Raising a lower bound with T1 and T2 operators, a few at a time: two C–C σ bonds and two lone pairs of serine with its O1–C2–C3–N dihedral at 30°, with one electron removed

Serine (C₃H₇NO₃, SMILES OCC(N)C(=O)O, with its heavy atoms numbered from the left), turned about its C2–C3 bond so that the dihedral O1–C2–C3–N is 30° (from 173°). Bond lengths in Å: C2–C3 1.55; C3–C5 1.52. We keep 8 electrons in 6 localized RHF/6-31G orbitals, and freeze the other 48. Filled in the mean field: 1 = σ(C3–C5), 2 = σ(C2–C3), 3 = p(O1), 4 = sp(N). Empty: 5 = σ*(C2–C3), 6 = σ*(C3–C5).

Let a_p and b_p remove an up and a down electron from orbital p, and E_pq = a_p†a_q + b_p†b_q. Then H = Σ h_pq E_pq + ½ Σ (pq|rs) (E_pq E_rs − δ_qr E_ps) is defined by these rounded integrals, with h_pq = h_qp and (pq|rs) = (qp|rs) = (rs|pq). Any others are set to zero. That can drop small repulsion integrals, apart from their mean field, which we add to h. With that and the rounding, this H is only a model of the active space. Energies are in millihartree.
h11 = −3202, h22 = −3289, h33 = −2536, h44 = −2572, h55 = −2397, h66 = −2257, h12 = −146, h13 = 7, h14 = −7, h15 = 56, h16 = −241, h23 = −28, h24 = 62, h25 = 162, h26 = −61, h34 = 4, h35 = −23, h36 = −16, h45 = −16, h46 = 16, h56 = 15
(11|11) = 710, (11|22) = 402, (11|33) = 174, (11|44) = 264, (11|55) = 400, (11|66) = 640, (22|22) = 682, (22|33) = 278, (22|44) = 253, (22|55) = 617, (22|66) = 419, (33|33) = 757, (33|44) = 176, (33|55) = 287, (33|66) = 181, (44|44) = 708, (44|55) = 262, (44|66) = 269, (55|55) = 606, (55|66) = 421, (66|66) = 629
(12|12) = 17, (15|15) = 17, (16|16) = 154, (25|25) = 152, (26|26) = 19, (45|45) = 11, (56|56) = 22
(11|12) = 17, (11|14) = −10, (11|16) = −24, (11|23) = −11, (11|25) = −92, (11|26) = 30, (11|35) = 17, (11|45) = 11, (11|56) = −14, (22|12) = 19, (22|15) = −28, (22|16) = 86, (22|35) = 23, (22|45) = 31, (22|56) = −12, (33|16) = 21, (33|25) = 43, (33|35) = −46, (33|36) = 16, (44|16) = 32, (44|25) = −39, (44|45) = −54, (44|46) = −16, (44|56) = 15, (55|12) = 13, (55|15) = −21, (55|16) = 93, (55|35) = 22, (55|45) = 29, (66|12) = 12, (66|23) = −11, (66|25) = −105, (66|26) = 21, (66|35) = 18, (66|45) = 11
(12|15) = −14, (12|26) = 14, (12|56) = −15, (15|26) = −13, (15|56) = 17, (16|25) = −42, (23|25) = 11, (24|25) = 14, (26|56) = −19

Here we take one electron away, and keep the same orbitals and geometry.

E₀ is the lowest energy of this finite-basis H for N↑ = 4 up and N↓ = 3 down electrons. Write u_p = a_p†a_p and d_p = b_p†b_p for the occupations. ⟨H⟩ is linear in the moments, the expectation values of normal-ordered products, which make up the reduced density matrices (RDMs). As H is real, we can take the state to be real, so that a product and its adjoint have the same moment. Minimizing ⟨H⟩ over all values of the moments that meet a chosen set of necessary conditions is a semidefinite program, and gives a lower bound (the variational 2-RDM method, or bootstrap).

The N-representability conditions that we impose are:
- Sum rules: ⟨(N↑ − 4)X⟩ = ⟨(N↓ − 3)X⟩ = 0, where X is 1, a_p†a_q or b_p†b_q.
- The square O†O has ⟨O†O⟩ ≥ 0 for every real combination O of the operators in a chosen basis, so that their moment matrix ⟨A†B⟩ is positive semidefinite. It has a block for each way of changing N↑ and N↓: a†a (with b†b and 1), a†b, b†a, aa, ba, bb, a†a†, a†b†, b†b†, a, b, a† and b†. Complete blocks give the P (pair), Q (hole pair) and G (particle–hole) conditions.

For a cubic operator O, the three-body terms cancel in the anticommutator {O†, O} = O†O + OO†, which we take as its square. So ⟨{O†, O}⟩ ≥ 0 is one more condition on the same moments (Erdahl). Cubic operators in the basis get blocks of their own, with entries ⟨{A†, B}⟩. The blocks are a†aa (with b†ba), b†bb (with a†ba), a†bb and b†aa, which if complete give the T2 condition, and aaa, baa, bba and bbb, which give T1.

This H is small enough to diagonalize, so we do that first. To make a trial state, we take the main kets of the exact lowest state, and optimize and round their amplitudes. This trial state, which we don't normalize, gives an upper bound. In its kets, pq creates the singlet pair a_p†b_q† + a_q†b_p†, pp creates a_p†b_p†, and a lone p creates a_p†.
ψ = 1000|11 22 33 4⟩ + 277|11 33 44 2⟩ − 163|11 22 44 3⟩ − 130|22 33 44 1⟩ − 84|11 33 55 4⟩ − 79|22 33 66 4⟩ − 45|11 22 33 5⟩ − 30|11 25 33 4⟩ + 28|16 22 33 4⟩ − 21|33 44 66 2⟩ + 18|16 33 44 2⟩ − 14|11 22 33 6⟩ + 13|11 44 55 3⟩ + 13|22 44 66 3⟩ + 13|25 33 44 1⟩ + 12|11 33 44 5⟩ − 10|12 33 56 4⟩ + 9|33 44 55 1⟩ + 8|11 33 45 2⟩ − 8|11 33 66 4⟩ + 8|11 35 44 2⟩ + 8|16 25 33 4⟩ + 7|33 55 66 4⟩ + 6|12 33 44 5⟩ − 6|22 33 55 4⟩ + 5|11 22 44 5⟩ − 5|12 33 66 4⟩ − 4|12 33 55 4⟩ − 4|16 22 44 3⟩ + 4|16 33 44 5⟩ + 4|22 33 66 5⟩ − 4|22 35 44 1⟩ − 3|11 25 44 3⟩ − 3|11 33 44 6⟩ + 3|15 22 33 4⟩ − 3|16 33 55 4⟩ − 3|22 33 44 5⟩ + 3|25 33 66 4⟩ + 2|11 22 35 4⟩ − 2|11 22 44 6⟩ − 2|11 23 55 4⟩ + 2|11 24 33 6⟩ − 2|11 33 55 2⟩ − 2|11 33 56 4⟩ + 2|12 44 56 3⟩ − 2|16 25 44 3⟩ + 2|22 33 44 6⟩ − 2|25 33 44 6⟩ − 2|33 44 55 2⟩ − 2|33 44 56 1⟩ + |11 33 55 6⟩ − |22 33 56 4⟩ + |22 44 55 3⟩ − |35 44 66 2⟩ − |44 55 66 3⟩
Its energy is U ≈ −13762.543, and its correlation energy, counted from the determinant of its most occupied natural orbitals, is 28. The orbitals hold 1.97, 1.92, 1.98, 1.11, 0.02 and 0.02 electrons, each rounded separately. By the gap we mean U minus the lower bound, and by a gain or loss a rise or fall of the lower bound. We also use E₀ to judge our progress and decide when to stop.

We start with every linear and quadratic operator in the basis. The bound is then −13764.093.

At each step we look for single operators or small groups that would rule out the current minimizer, and shortlist them, mainly by cheap estimates that use ψ. We try each candidate by solving again, and keep the one that raises the bound most per operator. Those that we show or work through are picked afterwards: the winner, and a sample that favours large gains and violations. Choices are made before rounding, and ties or very near ties are broken arbitrarily. Gains, losses and computed bounds follow from the rounded gaps, so a very small gain or loss shows as zero. Moments, matrix entries, weights and other diagnostics are each rounded from unrounded values, so they can disagree in the last digits, or show as zero when small. Numbers are computed in floating point unless they are called proved. Proved bounds are rounded outwards, and the windows between them come from the printed numbers, as do percentages. By the minimizer we mean the optimal moments, taken near their analytic centre if they aren't unique.

The dual solution is a certificate: it writes ⟨H⟩ as the bound plus nonnegative terms, such as weighted squares. A term's slack is its value in ψ, so the slacks add up to the gap and show where the bound, or ψ, falls short. In a tight certificate, an operator's square can therefore have a large weight only if the operator nearly annihilates ψ. A certificate's split into squares isn't unique, so squares that we quote in different places can come from different splits.

Step 1. The gap is 1.550. We try 33 candidates, and show 6.
Terms with most slack, taking at most one from each block: the square of d2 + 0.97 d5 + 0.8 d3 − 1.52 + … with weight 147 has 0.50.
Gains from some candidates: b1†a6a1, b1†a5a2 and b2†a5a1 → 0.080; b3†a6a1 → 0.001; b3a5a1, b4a5a1 and b4a6a1 → 0.015; b5a5a1, b6a6a1 and b6a5a2 → 0.110; b5b3b2 → 0.005; b5b3b2 and b6b3b2 → 0.018.
A larger group can help where its members can't. So when progress is slow, we may also add many of a block's operators at once, and repeatedly drop those that the certificate needs least. Of the groups along the way that are small enough for one step (never over 14) and keep over 15% of the gain that the pruning starts with, we take the one that gains most per operator. Blocks that are hardly violated or lack fewer than four operators are left out. A dash means that the operators added gain too little to be worth pruning, or that pruning left no such group. In blocks a†aa, b†bb, a†bb, b†aa, baa and bba the pruning starts from only 64 of the missing operators.
block | lowest eigenvalue if complete | missing operators | gain from all | group left by pruning | its gain | per operator
a†aa | −0.0040 | 306 | 1.494 | u1a6, u3a6, d1a6, b1†b4a6, d3a1, d3a6, b3†b4a6, b4†b1a1, d4a1, b5†b4a1, b6†b1a1 | 0.020 | 0.0018
b†bb | −0.0041 | 306 | 1.494 | – | – | –
a†bb | −0.0024 | 90 | 1.056 | a1†b2b1, a1†b5b1, a2†b5b4, a4†b5b4, a5†b6b1, a5†b5b2, a5†b5b4, a6†b5b1, a6†b6b2 | 0.145 | 0.016
b†aa | −0.0018 | 90 | 0.880 | b1†a5a1, b1†a6a2, b2†a6a1, b2†a5a2, b4†a4a2, b4†a5a2, b6†a6a5 | 0.208 | 0.030
baa | −0.0017 | 90 | 0.964 | b5a6a1, b5a5a2, b6a6a2 | 0.175 | 0.058
bba | −0.0027 | 90 | 1.166 | b5b1a1, b6b2a1, b6b4a1, b6b5a1, b6b1a2, b5b2a2, b5b4a2, b6b1a5, b5b2a5, b6b4a5, b4b1a6 | 0.201 | 0.018
bbb | −0.00089 | 20 | 0.150 | b4b3b1, b5b3b1, b6b3b1, b6b5b1, b4b3b2, b5b3b2, b6b3b2, b5b4b3, b6b4b3 | 0.104 | 0.012
We keep b5a6a1, b5a5a2 and b6a6a2.

Step 2. The gap is 1.375. We try 48 candidates, and show 6.
Slack in each block or other part of the certificate, leaving out any that rounds to zero: a†a 0.82, a†b 0.12, b†a 0.04, ba 0.06, bb 0.07, a†a† 0.03, a†b† 0.18, baa 0.06.
Gains from some candidates: b3†a6a1 → 0.001; b1a5a1 → 0.012; b4a5a1, b6a5a1 and b4a6a1 → 0.040; b4a5a1 and b4a6a1 → 0.018; b4a6a1 → 0.002; b5b2b1 and b6b4b1 → 0.012.
We again add many operators at once and prune them. In blocks a†aa, b†bb, a†bb, b†aa, baa and bba the pruning starts from only 64 of the missing operators.
block | lowest eigenvalue if complete | missing operators | gain from all | group left by pruning | its gain | per operator
a†aa | −0.0040 | 306 | 1.319 | u1a6, u3a6, u4a6, d1a1, b1†b2a5, b1†b4a5, d3a1, d3a6, b3†b4a6, b4†b1a1, d4a1, b5†b4a1, b6†b1a1, d6a6 | 0.017 | 0.0012
b†bb | −0.0041 | 306 | 1.319 | – | – | –
a†bb | −0.0025 | 90 | 0.959 | a1†b2b1, a1†b5b1, a1†b5b2, a1†b6b2, a1†b6b4, a2†b5b2, a2†b5b4, a4†b5b4, a5†b6b1, a5†b5b2, a5†b5b4, a6†b5b1, a6†b6b2, a6†b6b5 | 0.254 | 0.018
b†aa | −0.0016 | 90 | 0.705 | b1†a2a1, b1†a5a1, b1†a6a1, b1†a6a2, b2†a2a1, b2†a5a1, b2†a6a1, b2†a5a2, b4†a6a1, b4†a4a2, b4†a5a2, b5†a6a1, b5†a6a5, b6†a6a5 | 0.176 | 0.013
baa | −0.0016 | 87 | 0.789 | b6a2a1, b6a5a1, b4a6a1, b1a6a2, b1a6a5, b2a6a5 | 0.125 | 0.021
bba | −0.0027 | 90 | 1.057 | b5b1a1, b6b2a1, b6b4a1, b6b1a2, b5b2a2, b6b4a2, b6b1a5, b6b4a5, b2b1a6, b4b1a6 | 0.166 | 0.017
bbb | −0.0010 | 20 | 0.130 | b6b2b1, b4b3b1, b5b3b1, b6b3b1, b6b5b1, b4b3b2, b5b3b2, b6b3b2, b5b4b3, b6b4b3 | 0.098 | 0.010
We keep b6a2a1, b6a5a1, b4a6a1, b1a6a2, b1a6a5 and b2a6a5.

Step 3. The gap is 1.250. We try 49 candidates, and show 5.
Gains from some candidates: a1†b6b3, a1†b6b4 and a6†b3b1 → 0.003; b2a2a1 → 0.020; b4a5a1 → 0.019; b1a4a2 → 0.018; b3b1a1, b6b3a6 and b6b4a6 → 0.002.
We again add many operators at once and prune them. In blocks a†aa, b†bb, a†bb, b†aa, baa and bba the pruning starts from only 64 of the missing operators.
block | lowest eigenvalue if complete | missing operators | gain from all | group left by pruning | its gain | per operator
a†aa | −0.0039 | 306 | 1.194 | – | – | –
b†bb | −0.0042 | 306 | 1.194 | – | – | –
a†bb | −0.0024 | 90 | 0.855 | a1†b5b2, a1†b6b4, a2†b5b4, a4†b5b4, a5†b6b1, a5†b5b2, a5†b5b4, a6†b5b1, a6†b6b2 | 0.149 | 0.017
b†aa | −0.0015 | 90 | 0.580 | b1†a5a1, b1†a6a2, b1†a6a4, b2†a6a1, b2†a5a2, b2†a6a5, b4†a4a1, b4†a6a1, b4†a4a2, b4†a5a2, b6†a4a1, b6†a6a5 | 0.154 | 0.013
baa | −0.0015 | 81 | 0.664 | b1a4a1, b1a5a1, b4a5a1, b5a5a1, b1a6a1, b2a6a1, b6a6a1, b6a5a2, b4a6a2, b5a6a2, b6a6a4, b4a6a5, b6a6a5 | 0.297 | 0.023
bba | −0.0026 | 90 | 0.939 | b5b1a1, b6b2a1, b6b4a1, b6b5a1, b6b1a2, b5b2a2, b5b2a5, b5b4a5, b4b1a6, b5b1a6, b6b1a6, b5b2a6, b6b2a6 | 0.148 | 0.011
bbb | −0.00087 | 20 | 0.107 | b6b3b1, b6b5b1, b5b3b2, b5b4b3, b6b4b3 | 0.048 | 0.010
We keep b1a4a1, b1a5a1, b4a5a1, b5a5a1, b1a6a1, b2a6a1, b6a6a1, b6a5a2, b4a6a2, b5a6a2, b6a6a4, b4a6a5 and b6a6a5.

Step 4. The gap is 0.953. We try 30 candidates, and show 4.
Terms with most slack: the square of d5 + 0.98 d2 + 0.56 d3 − 1.76 + … with weight 398 has 0.18; the square of b6a6a1 + 0.9 b6a5a2 + 0.55 b1a6a2 + 0.44 b6a2a1 + … with weight 155 has 0.06; the square of b5b2 + 0.7 b6b1 − 0.25 b5b4 + 0.12 b6b4 + … with weight 106 has 0.05.
Gains from some candidates: b1a2a1 → 0.030; b3a6a1 → 0.006; b5a5a4 → 0.014; b6b1a1 and b6b2a2 → 0.026.
We again add many operators at once and prune them. In blocks a†aa, b†bb, a†bb, b†aa, baa and bba the pruning starts from only 64 of the missing operators.
block | lowest eigenvalue if complete | missing operators | gain from all | group left by pruning | its gain | per operator
a†aa | −0.0030 | 306 | 0.897 | – | – | –
b†bb | −0.0034 | 306 | 0.897 | – | – | –
a†bb | −0.0019 | 90 | 0.632 | a1†b6b2, a2†b5b4, a4†b5b4, a5†b6b1, a5†b5b2, a5†b5b4, a6†b2b1, a6†b3b1, a6†b4b1, a6†b5b1, a6†b6b2 | 0.087 | 0.0079
b†aa | −0.0011 | 90 | 0.323 | b1†a2a1, b1†a5a1, b1†a5a2, b1†a6a2, b2†a2a1, b2†a6a1, b2†a5a2, b2†a6a2, b4†a3a2, b4†a4a2, b4†a5a2, b4†a6a2, b5†a2a1, b6†a6a5 | 0.045 | 0.0032
baa | −0.0010 | 68 | 0.367 | b1a2a1, b1a5a2, b5a6a5 | 0.091 | 0.030
bba | −0.0021 | 90 | 0.695 | b5b1a1, b6b1a2, b5b2a2, b5b3a2, b5b4a2, b6b4a2, b3b2a4, b3b2a5, b5b2a5, b5b3a5, b5b4a5 | 0.143 | 0.013
bbb | −0.00083 | 20 | 0.098 | b6b3b1, b6b5b1, b5b3b2, b5b4b3, b6b4b3 | 0.037 | 0.0074
We keep b1a2a1, b1a5a2 and b5a6a5.

In tables, O combines the new operators, and perhaps some already in the basis, so that its square has a negative average at the minimizer.

Step 5. The gap is 0.862. We try 49 candidates, and show 10.
The minimizer has ⟨u1b3†b4⟩ = 0.150 (0.143 in ψ; coefficient 0 in ⟨H⟩) and ⟨d3d6⟩ = 0.0058 (0.0075 in ψ). For A = a1†b6b3, B = a1†b6b4 and C = a6†b3b1,
⟨{A†, A}⟩ = ⟨u1⟩ − ⟨u1d3⟩ − ⟨u1d6⟩ + ⟨d3d6⟩ = 0.03058
⟨{A†, B}⟩ = −⟨u1b3†b4⟩ + ⟨d6b3†b4⟩ = −0.1486, ⟨{B†, B}⟩ = ⟨u1⟩ − ⟨u1d4⟩ − ⟨u1d6⟩ + ⟨d4d6⟩ = 0.882
⟨{A†, C}⟩ = ⟨a1†b1†b6a6⟩ = −0.0775, ⟨{B†, C}⟩ = 0, ⟨{C†, C}⟩ = ⟨u6⟩ − ⟨u6d1⟩ − ⟨u6d3⟩ + ⟨d1d3⟩ = 0.95
So O = A + 0.17B + 0.08C has ⟨{O†, O}⟩ = −0.00077, against 0.00062 in ψ.
Adding a1†b6b3, a1†b6b4 and a6†b3b1 gains 0.003, though none of them helps alone.
Other candidates:
add | O | ⟨{O†, O}⟩ | in ψ | gain
a5†b6b1, a6†b5b1, a6†b6b2 | a5†b6b1 − 0.8 a6†b6b2 + 0.4 a6†b5b1 | −0.00060 | 0.00084 | 0.009
b2a5a1 | b2a6a1 + 0.7 b6a6a1 − 0.6 b2a5a1 − 0.2 b1a5a1 + 0.2 b4a5a1 − 0.01 b5a6a5 | −0.00022 | 0.00051 | 0.018
b3a6a1 | b6a2a1 + 0.8 b3a6a1 + 0.7 b1a6a2 − 0.4 b6a5a1 + 0.4 b2a6a1 | −0.00022 | 0.00056 | 0.007
b2a6a2 | b1a6a1 − 0.4 b4a6a1 + 0.3 b5a6a1 − 0.14 b2a6a2 + 0.06 b1a6a5 + 0.01 b1a4a1 | −0.000037 | 0.00011 | 0.017
b3a6a5 | b3a6a5 + 0.6 b2a6a5 − 0.5 b5a6a2 | −0.00047 | 0.00031 | 0.007
b6b1a1, b6b2a2 | b6b1a1 − 0.1 b6b2a2 | −0.00023 | 0.000049 | 0.029
b5b2b1, b6b2b1 | b6b2b1 − 0.8 b5b2b1 | −0.00063 | 0.00022 | 0.011
b5b4b2, b5b4b3, b6b4b3 | b5b4b3 + 0.9 b6b4b3 + 0.5 b5b4b2 | −0.0010 | 0.00033 | 0.013
b5b4b3, b6b4b3 | b5b4b3 + 0.8 b6b4b3 | −0.00063 | 0.00022 | 0.011
We keep b2a5a1, which takes three electrons from σ(C3–C5), σ(C2–C3) and σ*(C2–C3). Since b2a5a1 takes an electron from the nearly empty σ*(C2–C3), and its adjoint puts an electron into the nearly full σ(C3–C5), both nearly annihilate ψ, and its square averages to only 0.0040 there. The new certificate has b2a5a1 in the square of b6a6a1 + 0.9 b6a2a1 + 0.83 b2a6a1 − 0.31 b2a5a1 − 0.22 b1a5a1 + …, with weight 77, and its cross terms with b2a5a1 supply 10 of the coefficient 34 of ⟨u1b1†b2⟩ in ⟨H⟩.

Step 6. The gap is 0.844. We try 48 candidates, and show 8.
The minimizer has ⟨d4⟩ = 0.114 (0.107 in ψ). For A = b6b4b1 and B = b5b2b1,
⟨{A†, A}⟩ = 1 − ⟨d1⟩ − ⟨d4⟩ − ⟨d6⟩ + ⟨d1d4⟩ + ⟨d1d6⟩ + ⟨d4d6⟩ = −0.00006
⟨{A†, B}⟩ = ⟨b2†b5†b6b4⟩ = −0.00045, ⟨{B†, B}⟩ = 1 − ⟨d1⟩ − ⟨d2⟩ − ⟨d5⟩ + ⟨d1d2⟩ + ⟨d1d5⟩ + ⟨d2d5⟩ = 0.0005
So O = A + 0.5B has ⟨{O†, O}⟩ = −0.00039, against 0.00024 in ψ.
Adding b5b2b1 and b6b4b1 gains 0.009, and separately they gain 0.000 and 0.001.
Other candidates:
add | O | ⟨{O†, O}⟩ | in ψ | gain
a1†b6b3, a1†b6b4, a6†b3b1 | a1†b6b3 + 0.17 a1†b6b4 + 0.08 a6†b3b1 | −0.00071 | 0.00062 | 0.002
b3a6a1 | b6a6a1 − 0.9 b6a2a1 − 0.8 b3a6a1 − 0.7 b1a6a2 − 0.1 b5a5a1 | −0.00022 | 0.00053 | 0.008
b2a6a2 | (no short one found with round coefficients and a sizeable violation) | – | – | 0.025
b3a6a5 | b3a6a5 + 0.2 b4a6a2 + 0.17 b4a6a5 | −0.00030 | 0.00036 | 0.008
b4b1a2, b5b1a2, b6b2a2 | b5b1a2 − 0.3 b6b2a2 − 0.1 b4b1a2 | −0.00049 | 0.00053 | 0.007
b5b2b1, b6b2b1 | b6b2b1 − 0.8 b5b2b1 | −0.00060 | 0.00022 | 0.010
b5b2b1, b6b2b1, b6b4b1 | b5b2b1 − 0.9 b6b2b1 + 0.8 b6b4b1 | −0.0011 | 0.00039 | 0.019
We keep b2a6a2, which takes three electrons from σ(C2–C3) and σ*(C3–C5). Since b2a6a2 takes an electron from the nearly empty σ*(C3–C5), and its adjoint puts an electron into the nearly full σ(C2–C3), both nearly annihilate ψ, and its square averages to only 0.013 there.

Step 7. The gap is 0.819. We try 49 candidates, and show 4.
Gains from some candidates: b2a4a1 → 0.013; b3a6a1 → 0.008; b6a5a4 → 0.010; b4b1a2, b5b1a2 and b6b2a2 → 0.009.
We again add many operators at once and prune them. In blocks a†aa, b†bb, a†bb, b†aa and bba the pruning starts from only 64 of the missing operators.
block | lowest eigenvalue if complete | missing operators | gain from all | group left by pruning | its gain | per operator
a†aa | −0.0029 | 306 | 0.763 | u1a6, u3a6, b1†b6a6, b2†b6a5, d3a1, d3a6, b3†b4a6, b4†b2a1, b5†b4a1, b5†b6a5, b6†b1a1, b6†b2a2, d6a6 | 0.017 | 0.0013
b†bb | −0.0031 | 306 | 0.763 | u1b1, a1†b6a6, a6†b1a1, d2b6, d3b1, d3b6, b3†b6b4, b4†b3b1, b5†b6b1, d6b1 | 0.018 | 0.0018
a†bb | −0.0020 | 90 | 0.530 | a1†b5b1, a2†b5b3, a4†b5b4, a5†b6b1, a5†b5b2, a5†b5b4, a6†b5b1 | 0.072 | 0.010
b†aa | −0.0010 | 90 | 0.221 | b1†a6a1, b1†a5a2, b1†a6a2, b2†a2a1, b2†a5a1, b2†a5a2, b2†a6a2, b3†a2a1, b3†a5a2, b4†a3a2, b4†a4a2, b4†a5a2, b4†a6a2, b5†a6a5 | 0.025 | 0.0018
baa | −0.0010 | 63 | 0.233 | b2a2a1, b5a2a1, b2a4a1, b2a4a2, b5a5a4 | 0.059 | 0.012
bba | −0.0020 | 90 | 0.586 | b5b1a1, b6b1a2, b5b2a2, b5b4a2, b5b2a5, b5b4a5 | 0.093 | 0.016
bbb | −0.00083 | 20 | 0.092 | b4b3b1, b6b3b1, b6b5b1, b4b3b2, b5b3b2, b6b3b2, b5b4b3, b6b4b3, b6b5b3 | 0.062 | 0.0069
We keep b5b1a1, b6b1a2, b5b2a2, b5b4a2, b5b2a5 and b5b4a5.

Step 8. The gap is 0.726. We try 31 candidates, and show 4.
Slack by part: a†a 0.37, a†b 0.06, b†a 0.01, ba 0.01, bb 0.03, a†a† 0.02, a†b† 0.07, baa 0.10, bba 0.06.
Gains from some candidates: b4a4a2 → 0.007; b3a6a5 → 0.006; b5b3a5 → 0.031; b5b2b1 and b6b4b1 → 0.020.
We again add many operators at once and prune them. In blocks a†aa, b†bb, a†bb, b†aa and bba the pruning starts from only 64 of the missing operators.
block | lowest eigenvalue if complete | missing operators | gain from all | group left by pruning | its gain | per operator
a†aa | −0.0028 | 306 | 0.670 | – | – | –
b†bb | −0.0031 | 306 | 0.670 | – | – | –
a†bb | −0.0019 | 90 | 0.437 | – | – | –
b†aa | −0.0010 | 90 | 0.212 | b1†a2a1, b1†a6a1, b1†a5a2, b2†a2a1, b2†a5a1, b2†a5a2, b2†a6a2, b2†a6a5, b4†a4a1, b4†a5a1, b4†a6a1, b4†a4a2, b4†a5a2, b4†a6a2 | 0.030 | 0.0021
baa | −0.0011 | 63 | 0.217 | b2a2a1, b2a4a1, b2a4a2, b5a5a4 | 0.046 | 0.012
bba | −0.0020 | 84 | 0.493 | b6b1a1, b6b2a1, b5b3a2, b6b4a2, b3b2a4, b3b2a5, b4b2a5, b5b3a5, b6b1a6, b6b2a6 | 0.117 | 0.012
bbb | −0.00092 | 20 | 0.111 | b5b2b1, b6b4b1 | 0.020 | 0.010
We keep b5b3a5, which takes three electrons from p(O1) and σ*(C2–C3).

Step 9. The gap is 0.695. We try 48 candidates, and show 9.
Terms with most slack: the square of d5 + 0.96 d2 + 0.8 d3 − 1.83 + … with weight 233 has 0.11; the square of b5b2a2 − 0.91 b5b2a5 + 0.76 b6b1a2 − 0.52 b5b4a2 + … with weight 115 has 0.05; the square of b6a5a2 + 0.88 b6a6a1 − 0.5 b5a5a2 − 0.41 b2a6a5 + … with weight 150 has 0.024.
The minimizer has ⟨d2d3⟩ = 0.894 (0.900 in ψ) and ⟨d4⟩ = 0.114 (0.107 in ψ). For A = b5b3b2 and B = b6b4b3,
⟨{A†, A}⟩ = 1 − ⟨d2⟩ − ⟨d3⟩ − ⟨d5⟩ + ⟨d2d3⟩ + ⟨d2d5⟩ + ⟨d3d5⟩ = −0.00019
⟨{A†, B}⟩ = −⟨b2†b5†b6b4⟩ = 0.00059, ⟨{B†, B}⟩ = 1 − ⟨d3⟩ − ⟨d4⟩ − ⟨d6⟩ + ⟨d3d4⟩ + ⟨d3d6⟩ + ⟨d4d6⟩ = 0.0006
So O = A − 0.6B has ⟨{O†, O}⟩ = −0.00068, against 0.00030 in ψ.
Adding b5b3b2 and b6b4b3 gains 0.021, and separately they gain 0.004 and 0.000.
Other candidates:
add | O | ⟨{O†, O}⟩ | in ψ | gain
b2a4a1 | b2a5a1 − 0.3 b2a6a2 − 0.2 b4a5a1 − 0.1 b5a5a1 + 0.04 b2a4a1 − 0.02 b4a6a5 | −0.000051 | 0.00045 | 0.013
b3a6a5 | b3a6a5 + 0.6 b2a6a5 + 0.2 b4a6a2 − 0.02 b5a6a5 | −0.00034 | 0.00039 | 0.005
b6b2a1 | b6b2a1 + 0.6 b6b1a2 − 0.4 b5b1a1 | −0.00040 | 0.00080 | 0.014
b4b1a2, b5b1a2, b6b2a2 | b5b1a2 − 0.5 b6b1a2 − 0.3 b6b2a2 − 0.1 b4b1a2 | −0.00046 | 0.00060 | 0.023
b3b2a2 | b5b3a5 + 0.17 b5b4a5 − 0.09 b3b2a2 | −0.00054 | 0.00018 | 0.006
b6b4a2 | b6b1a2 + b5b2a2 − 0.2 b5b1a1 + 0.2 b6b4a2 + 0.05 b5b2a5 | −0.00021 | 0.00022 | 0.015
b5b2b1, b6b2b1 | b6b2b1 − 0.8 b5b2b1 | −0.00046 | 0.00022 | 0.003
b5b3b2 | b5b3b2 | −0.00019 | 0.00015 | 0.004
We keep b6b4a2, which takes three electrons from σ(C2–C3), sp(N) and σ*(C3–C5). The new certificate has b6b4a2 in the square of b5b2a2 + 0.59 b6b1a2 − 0.19 b5b1a1 + 0.1 b6b4a2 + …, with weight 168.

Steps 10 to 20, showing only what we keep:
step | gap | add | O | ⟨{O†, O}⟩ | in ψ | gain
10 | 0.680 | b6b2a1 | b6b2a1 + 0.7 b6b1a2 − 0.4 b5b1a1 | −0.00033 | 0.00079 | 0.014
11 | 0.666 | b2a2a1 | (no short one found with round coefficients and a sizeable violation) | – | – | 0.013
12 | 0.653 | b2a4a1 | b2a5a1 − 0.3 b2a6a2 − 0.2 b4a5a1 + 0.04 b2a4a1 + 0.02 b2a2a1 − 0.02 b4a6a5 | −0.00016 | 0.00033 | 0.013
13 | 0.640 | b3b2a2 | b5b3a5 + 0.6 b5b2a5 − 0.08 b3b2a2 | −0.00047 | 0.00026 | 0.012
14 | 0.628 | b2a4a2 | (no short one found with round coefficients and a sizeable violation) | – | – | 0.012
15 | 0.616 | b6b1a1 | b6b1a1 + 0.5 b6b1a2 + 0.3 b6b2a1 − 0.2 b5b1a1 + 0.1 b6b4a2 | −0.00010 | 0.00023 | 0.011
16 | 0.605 | b5b1a2 | b6b1a1 + 0.7 b5b2a2 − 0.3 b5b1a2 − 0.1 b5b1a1 + 0.02 b5b2a5 | −0.000057 | 0.00016 | 0.010
17 | 0.595 | b6b4a6 | (no short one found with round coefficients and a sizeable violation) | – | – | 0.011
18 | 0.584 | b4a5a2 | b5a5a2 + 0.5 b4a5a2 + 0.1 b4a6a2 + 0.1 b5a6a2 − 0.1 b6a6a2 + 0.01 b2a2a1 | −0.000034 | 0.00010 | 0.008
19 | 0.576 | b6b4a5 | (no short one found with round coefficients and a sizeable violation) | – | – | 0.008
20 | 0.568 | b6b1a5 | b6b1a5 − 0.86 b5b2a5 − 0.3 b5b4a2 + 0.25 b5b4a5 + 0.14 b6b4a5 − 0.1 b6b4a2 | −0.00011 | 0.00024 | 0.010

At steps 5 and 16 we also tried adding many operators at once and pruning them, but got no better small group. With 46 operators added, the bound is −13763.101 and the gap is 0.558. We stop here, after trying one more step and undoing it, because its best candidate, b5a5a4, would gain only 0.008. Adding many operators at once and pruning them gives no better small group.

Gains from completing one block: a†aa → 0.502; b†bb → 0.502; a†bb → 0.299; b†aa → 0.160; aaa → 0.000; baa → 0.157; bba → 0.342; bbb → 0.075.
Completing every cubic block would leave a gap of 0.049.

To see which of the first 18 choices still matter, we take each out of the final basis in turn:
operators | gain when added | loss if removed now
b5a6a1, b5a5a2, b6a6a2 | 0.175 | 0.195
b6a2a1, b6a5a1, b4a6a1, b1a6a2, b1a6a5, b2a6a5 | 0.125 | 0.409
b1a4a1, b1a5a1, b4a5a1, b5a5a1, b1a6a1, b2a6a1, b6a6a1, b6a5a2, b4a6a2, b5a6a2, b6a6a4, b4a6a5, b6a6a5 | 0.297 | 0.355
b1a2a1, b1a5a2, b5a6a5 | 0.091 | 0.106
b2a5a1 | 0.018 | 0.029
b2a6a2 | 0.025 | 0.031
b5b1a1, b6b1a2, b5b2a2, b5b4a2, b5b2a5, b5b4a5 | 0.093 | 0.190
b5b3a5 | 0.031 | 0.024
b6b4a2 | 0.015 | 0.027
b6b2a1 | 0.014 | 0.021
b2a2a1 | 0.013 | 0.012
b2a4a1 | 0.013 | 0.015
b3b2a2 | 0.012 | 0.013
b2a4a2 | 0.012 | 0.011
b6b1a1 | 0.011 | 0.024
b5b1a2 | 0.010 | 0.010
b6b4a6 | 0.011 | 0.010
b4a5a2 | 0.008 | 0.010

Call an orbital full if it holds over 1.5 electrons in ψ, empty if under 0.5, and otherwise half-full. This is what the bound loses when a whole class of operators is taken out of the basis, leaving aside the constant and any linear operators:
takes electrons from | puts them into | operators | loss
full, full, full | – | 3 | 0.051
empty, full, full | – | 14 | 0.423
full, full, half-full | – | 3 | 0.086
empty, full, half-full | – | 6 | 0.217
empty, empty, full | – | 13 | 0.580
empty, empty, half-full | – | 5 | 0.166
empty, empty, empty | – | 2 | 0.108

The sum-of-squares certificate for the conditions that we chose, rounded to rational numbers and verified in exact arithmetic, proves E₀ ≥ −13763.101. These are some of its main squares:
weight | operator | slack
323 | b6a6a1 + 0.55 b6a5a2 + 0.3 b5a5a2 − 0.19 b5a5a1 + … | 0.01
184 | b1a6a5 + 0.55 b5a6a1 + 0.45 b2a6a5 − 0.42 b6a6a4 + … | 0.02
145 | b5b2a5 + 0.75 b6b1a1 − 0.41 b6b1a5 + 0.39 b5b4a2 + … | 0.02
104 | b5a6a1 + 0.49 b6a5a1 − 0.4 b6a2a1 + 0.4 b6a6a4 + … | 0.01
89 | b1a6a2 + 0.72 b6a2a1 − 0.62 b1a6a1 + 0.57 b2a6a1 + … | 0.01
30 | b6b1a1 + 0.8 b6b1a5 + 0.65 b5b3a5 + 0.43 b6b2a1 + … | 0.01

With the trial state, we have proved −13763.101 ≤ E₀ ≤ −13762.542, a window of 0.559, or 2.0% of ψ's correlation energy. Our earlier diagonalization gave E₀ ≈ −13762.586, so the lower bound is off by 0.515 and the upper by 0.044.